The critical coupling of a confined well on the line

A particle on the line is kept in |x| < 1, with ∂ψ/∂n = −ψ at |x| = 1. It has H = p² − λv, with ħ = 1 and v = x²(1 − x²). Enclose the coupling λ₁ above which it has a negative level.

Bounds are rounded outwards (lower ones down, upper ones up), and β is rounded up. Gaps and percentages come from the rounded numbers as printed.

The lowest state f is even, so work on 0 < x < 1. The wall sets f′(1) = −f(1). Let G invert f ↦ −f″; here Gxⁿ = (n + 3 − xⁿ⁺²)/((n + 1)(n + 2)). Then 1/λ₁ is the top eigenvalue of the positive Birman–Schwinger operator K = Gv. The trace of K is (Gv)(0) = 5/12 − 7/30 = 11/60, so λ₁ ≥ 60/11 > 5.45454.

For f > 0 and g = Kf, −g″ = vf, so Barta's inequality and the Rayleigh quotient of g give inf f/g ≤ λ₁ ≤ ∫vfg/∫vg². Integrals use ∫xⁿ = 1/(n + 1) with the weight.

With f = 1, vf = x² − x⁴ and g = (1/60)h, where h = 11 − 5x⁴ + 2x⁶.
  (11 − 5x⁴ + 2x⁶)(f/g − 60/11) = 300x⁴/11 − 120x⁶/11 = x⁴(300/11 − 120x²/11) ≥ 0
  ∫vfh = 11/3 − 11/5 − 5/7 + 7/9 − 2/11 = 4672/3465
  ∫vh² = 121/3 − 121/5 − 110/7 + 154/9 − 19/11 − 45/13 + 8/5 − 4/17 = 10495616/765765
So λ₁ ≥ 60/11 > 5.45454 and λ₁ ≤ 60·(4672/3465)/(10495616/765765) < 5.90254.

By the trace, K's other eigenvalues are at most 11/60 − 81997/483990 ≤ 0.014 = β. This f has ∫vf² = 1/3 − 1/5 = 2/15, and Temple's inequality for K gives λ₁ ≥ (∫vfg − β∫vf²)/(∫vg² − β∫vfg) = (1168/51975 − 0.014·(2/15))/(655976/172297125 − 0.014·(1168/51975)) > 5.89976.

So 5.89976 ≤ λ₁ ≤ 5.90254, a gap of 0.047% of λ₁ itself. Numerically (uncertified) λ₁ ≈ 5.901284. On the same scale the lower bounds 5.45454, 5.45454 and 5.89976 miss it by 7.6%, 7.6% and 0.026%, and the upper by 0.021%.